At which order in the interaction does each density-matrix bound fail? BrCCl, (10e, 8o)

The model geometry is Cs, with these bond lengths in Å: C–Cl 1.71; C–Br 1.89. Angle: Br–C–Cl 110°. H is the Coulomb Hamiltonian of 10 electrons in the 8 active orbitals of a ¹A′ CASSCF/cc-pVDZ solution, with 24 inner orbitals (19 a′, 5 a″) kept full. The orbitals listed are the canonical Hartree–Fock orbitals of this H. This finite model is defined by its integrals in double precision, and its lower bounds say nothing about the continuum.

Orbitals (Cs labels; main atomic weights):
1 (a′): σ(C–Cl, C–Br); C 2s 52%, Cl 3p 29%
2 (a′): σ(C–Cl, C–Br); C 2p 35%, Br 4p 33%, Cl 3p 29%
3 (a″): π(C–Cl); Cl 3p 74%, C 2p 14%
4 (a″): π on Br; Br 4p 80%, Cl 3p 18%
5 (a′): on C; C 2p 58%, C 2s 23%
6 (a″): π*(C–Cl, C–Br); C 2p 83%, Cl 3p 8%
7 (a′): σ*(C–Br); C 2p 40%, Br 4p 36%
8 (a′): σ*(C–Cl); C 2p 50%, Cl 3p 31%

The determinant Φ with occupations |22222000⟩ lies at −3069.6404 hartree. E is H's lowest singlet eigenvalue, in millihartree (mEh) from there, and −E will be called the correlation energy. Now let F be Φ's Fock operator and H(λ) = F + λ(H − F), with integrals again in double precision. E(λ) is its lowest singlet eigenvalue minus ⟨Φ|H(λ)|Φ⟩. How do the lower bounds on E(λ)/λ² depend on λ?

Energy bounds are rounded outwards (lower ones down, upper ones up). The gaps and percentages that follow come from the printed numbers.

⟨H⟩ is linear in the one- and two-electron density matrices (the moments), so its minimum under conditions that every state obeys is a lower bound, here certified in interval arithmetic. The minimizing moments are called the optimum. With annihilators a, occupations n = a†a and their total N, ⟨B†B⟩ ≥ 0 for any linear combination B of monomials aa (D), a†a† (Q) or a†a (G). For aaa (T1) or a†aa (T2), the three-electron terms cancel in ⟨B†B + BB†⟩ ≥ 0. The moments are spin-invariant, and obey the sum rules ⟨X(N − 10)⟩ = ⟨XS_z⟩ = 0 for X = 1 or a†a.

The orbital energies are −879, −605, −538, −449, −428, 85, 241, 336 mEh. As λ → 0, E/λ² tends to the MP2 energy. In it, moving electrons i,j → a,b gives −c(x² + y² − xy)/Δ, with the repulsion integrals x = (i,a|j,b) and y = (i,b|j,a), the rise Δ in orbital energies, and c = 1, 2 or 4 orderings of the indices. The largest terms are:
2,3 → 6,8: (2,6|3,8) = −4 and (2,8|3,6) = −53, so −4×(4² + 53² − 4×53)/1564 = −6.7
2,2 → 8,8: (2,8|2,8) = 88, so −88²/1882 = −4.1
1,2 → 7,8: (1,7|2,8) = 41 and (1,8|2,7) = 3, so −4×(41² + 3² − 41×3)/2061 = −3.0
5,5 → 7,7: (5,7|5,7) = 62, so −62²/1338 = −2.9
2,5 → 7,8: (2,7|5,8) = 6 and (2,8|5,7) = 37, so −4×(6² + 37² − 6×37)/1610 = −2.9
3,5 → 6,7: (3,6|5,7) = −30 and (3,7|5,6) = −1, so −4×(30² + 1² − 30×1)/1292 = −2.7
2,4 → 6,7: (2,6|4,7) = −1 and (2,7|4,6) = −30, so −4×(1² + 30² − 1×30)/1380 = −2.5
From unrounded integrals, all terms add up to −60.63 (uncertified).

Bounds on E/λ², from above by the numerically exact full-CI state Ψ, with each gap as a share of that correlation energy. Pauli caps each spin orbital at one electron, and – was not solved. At λ = 2, the lowest state is no longer one that resembles Φ.
λ | weight of Φ | upper | D+Pauli | DQ | DG | DQG | DQG+T1 | DQG+T1+T2
1/32 | 0.99996 | −60.975 | −103222 (169186%) | −254.0 (317%) | −74.09 (22%) | −63.89 (4.8%) | −62.502 (2.5%) | –
1/16 | 0.99985 | −61.335 | −52301 (85171%) | −254.6 (315%) | −74.61 (22%) | −64.29 (4.8%) | −62.878 (2.5%) | –
1/8 | 0.9994 | −62.1017 | −26819 (43086%) | −256.3 (313%) | −75.80 (22%) | −65.15 (4.9%) | −63.690 (2.6%) | −62.1028 (0.0018%)
1/4 | 0.9973 | −63.8320 | −14037 (21891%) | −261.5 (310%) | −78.65 (23%) | −67.16 (5.2%) | −65.563 (2.7%) | −63.8385 (0.010%)
1/2 | 0.9874 | −68.1940 | −7573 (11005%) | −282 (314%) | −86.36 (27%) | −72.46 (6.3%) | −70.45 (3.3%) | −68.2405 (0.068%)
1 | 0.915 | −82.579 | −4287 (5091%) | −378 (358%) | −116.7 (41%) | −91.58 (11%) | −87.75 (6.3%) | −83.042 (0.56%)
2 | 0.004 | −199.58 | −2505 (1155%) | −672 (237%) | −264.3 (32%) | −227.4 (14%) | −219.8 (10%) | −207.74 (4.1%)
−1/2 | 0.9911 | −57.2247 | −13417 (23346%) | −266 (365%) | −69.95 (22%) | −60.90 (6.4%) | −59.32 (3.7%) | −57.2638 (0.068%)
−1 | 0.952 | −59.303 | −7492 (12533%) | −469 (691%) | −78.17 (32%) | −67.74 (14%) | −64.77 (9.2%) | −59.630 (0.55%)
seconds at λ = 1 | – | – | 0.1 | 0.1 | 0.2 | 0.3 | 0.7 | 4.7

If a gap in E goes as λᵖ, then doubling λ multiplies the gap in E/λ² by 2ᵖ⁻².
conditions | λ | p
D+Pauli | 1/32 to 1/16 | 2 + log₂(52239.665/103161.025) = 1.0
DQ | 1/32 to 1/16 | 2 + log₂(193.265/193.025) = 2.0
DG | 1/32 to 1/16 | 2 + log₂(13.275/13.115) = 2.0
DQG | 1/32 to 1/16 | 2 + log₂(2.955/2.915) = 2.0
DQG+T1 | 1/32 to 1/16 | 2 + log₂(1.543/1.527) = 2.0
DQG+T1+T2 | 1/4 to 1/2 | 2 + log₂(0.0465/0.0065) = 4.8
To judge by these couplings: D+Pauli fails already at first order; DQ, DG, DQG and DQG+T1 get the second-order (MP2) term wrong; DQG+T1+T2 has an error that falls much faster than λ².

An eigenvalue is the least value of a condition's mean square over B with coefficients of norm 1. These are uncertified, like the moments below (– if above −10⁻⁵).
λ | 1/8 | 1/4 | 1/2 | 1 | 2 | −1/2 | −1
G at the DQ optimum | −0.016 | −0.063 | −0.26 | −0.99 | −1.9 | −0.20 | −1.3
T1 at the DQG optimum | −0.00004 | −0.00020 | −0.0010 | −0.0078 | −0.083 | −0.00061 | −0.0039
T2 at the DQG optimum | −0.00006 | −0.00026 | −0.0014 | −0.012 | −0.16 | −0.0014 | −0.0093

At λ = 1/4, the DQ optimum violates G, for example on orbital 7 [σ*(C–Br)]. For B = a†₇↑a₇↓, B†B = (1−n₇↑)n₇↓ = n₇↓ − n₇↑n₇↓ has the mean 0.0004 in Ψ, but −0.0014 in that optimum.

At λ = 1/4, the DQG optimum violates T1, for example on orbitals 2 [σ(C–Cl, C–Br)], 5 [on C], 7 [σ*(C–Br)] and 8 [σ*(C–Cl)]. Take B₁ = a₇↑a₅↑a₂↑ and B₂ = a₈↑a₅↑a₂↑ (braces are anticommutators).
rounded mean of | Ψ | DQG
{B₁†, B₁} = n₂↑n₅↑n₇↑ + (1−n₂↑)(1−n₅↑)(1−n₇↑) = 1 − n₂↑ − n₅↑ − n₇↑ + n₂↑n₅↑ + n₂↑n₇↑ + n₅↑n₇↑ | 0.00022 | 0.00014
{B₂†, B₂} = n₂↑n₅↑n₈↑ + (1−n₂↑)(1−n₅↑)(1−n₈↑) | 0.00016 | 0.00003
{B₁†, B₂} = [n₂↑n₅↑ − (1−n₂↑)(1−n₅↑)]a†₇↑a₈↑ = −(1 − n₂↑ − n₅↑)a†₇↑a₈↑ | 0.00012 | 0.00015
In the last column the cross term's size exceeds the Cauchy–Schwarz limit √(0.00014×0.00003) = 0.00006. For B = B₁ − B₂, ⟨B†B + BB†⟩ = 0.00014 + 0.00003 − 2×0.00015 = −0.00013, against 0.00014 in Ψ.

At λ = 1/4, the DQG optimum violates T2, for example on orbitals 1, 2 [σ(C–Cl, C–Br)], 5 [on C], 7 [σ*(C–Br)] and 8 [σ*(C–Cl)]. Take B₁ = a†₇↓a₈↑a₁↑, B₂ = a†₇↓a₈↑a₅↑ and B₃ = a†₇↓a₈↑a₂↑.
rounded mean of | Ψ | DQG
{B₁†, B₁} = n₁↑(1−n₇↓)n₈↑ + (1−n₁↑)n₇↓(1−n₈↑) = n₇↓ − n₁↑n₇↓ + n₁↑n₈↑ − n₇↓n₈↑ | 0.000601 | 0.000563
{B₂†, B₂} = n₅↑(1−n₇↓)n₈↑ + (1−n₅↑)n₇↓(1−n₈↑) | 0.000719 | 0.000492
{B₃†, B₃} = n₂↑(1−n₇↓)n₈↑ + (1−n₂↑)n₇↓(1−n₈↑) | 0.000411 | 0.000216
{B₁†, B₂} = [(1−n₇↓)n₈↑ − n₇↓(1−n₈↑)]a†₁↑a₅↑ = −(n₇↓ − n₈↑)a†₁↑a₅↑ | 0.000051 | 0.000069
{B₁†, B₃} = [(1−n₇↓)n₈↑ − n₇↓(1−n₈↑)]a†₁↑a₂↑ = −(n₇↓ − n₈↑)a†₁↑a₂↑ | −0.000303 | −0.000277
{B₂†, B₃} = [(1−n₇↓)n₈↑ − n₇↓(1−n₈↑)]a†₅↑a₂↑ = −(n₇↓ − n₈↑)a†₅↑a₂↑ | −0.000330 | −0.000310
For B = B₁ + B₂ + 2B₃, the last column gives ⟨B†B + BB†⟩ = 0.000563 + 0.000492 + 4×0.000216 + 2×0.000069 − 4×0.000277 − 4×0.000310 = −0.000291, against 0.000534 in Ψ.

At λ = 2, the DQ optimum violates G, for example on orbitals 1 [σ(C–Cl, C–Br)], 4 [π on Br] and 8 [σ*(C–Cl)]. Take B₁ = a†₄↑a₁↓ and B₂ = a†₄↑a₈↓.
rounded mean of | Ψ | DQ
B₁†B₁ = n₁↓(1−n₄↑) = n₁↓ − n₁↓n₄↑ | 0.446 | 0.042
B₂†B₂ = (1−n₄↑)n₈↓ = n₈↓ − n₄↑n₈↓ | 0.131 | −0.087
B₁†B₂ = (1 − n₄↑)a†₁↓a₈↓ | 0.055 | 0.460
The last column's −0.087 for B₂ is already impossible, and the cross term makes it worse. For B = B₁ − B₂, ⟨B†B⟩ = 0.042 − 0.087 − 2×0.460 = −0.965, against 0.467 in Ψ.

At λ = −1, the DG optimum violates Q, for example on orbitals 1 [σ(C–Cl, C–Br)], 3 [π(C–Cl)] and 6 [π*(C–Cl, C–Br)]. Take B₁ = a†₆↑a†₆↓, B₂ = a†₃↑a†₃↓ and B₃ = a†₁↑a†₁↓.
rounded mean of | Ψ | DG
B₁†B₁ = (1−n₆↑)(1−n₆↓) = 1 − n₆↑ − n₆↓ + n₆↑n₆↓ | 0.9654 | 0.9564
B₂†B₂ = (1−n₃↑)(1−n₃↓) = 1 − n₃↑ − n₃↓ + n₃↑n₃↓ | 0.0060 | 0.0082
B₃†B₃ = (1−n₁↑)(1−n₁↓) = 1 − n₁↑ − n₁↓ + n₁↑n₁↓ | 0.0021 | 0.0043
B₁†B₂ = a₆↓a₆↑a†₃↑a†₃↓ = a†₃↑a†₃↓a₆↓a₆↑ | 0.0673 | 0.0888
B₁†B₃ = a₆↓a₆↑a†₁↑a†₁↓ = a†₁↑a†₁↓a₆↓a₆↑ | 0.0228 | 0.0558
B₂†B₃ = a₃↓a₃↑a†₁↑a†₁↓ = a†₁↑a†₁↓a₃↓a₃↑ | 0.0019 | 0.0007
For B = B₁ − 6B₂ − 5B₃, the last column gives ⟨B†B⟩ = 0.9564 + 36×0.0082 + 25×0.0043 − 12×0.0888 − 10×0.0558 + 60×0.0007 = −0.2225, against 0.3123 in Ψ.

The DQ gap is 8.7 times the DG gap with repulsion (λ = 1), and 22 times it with attraction (λ = −1).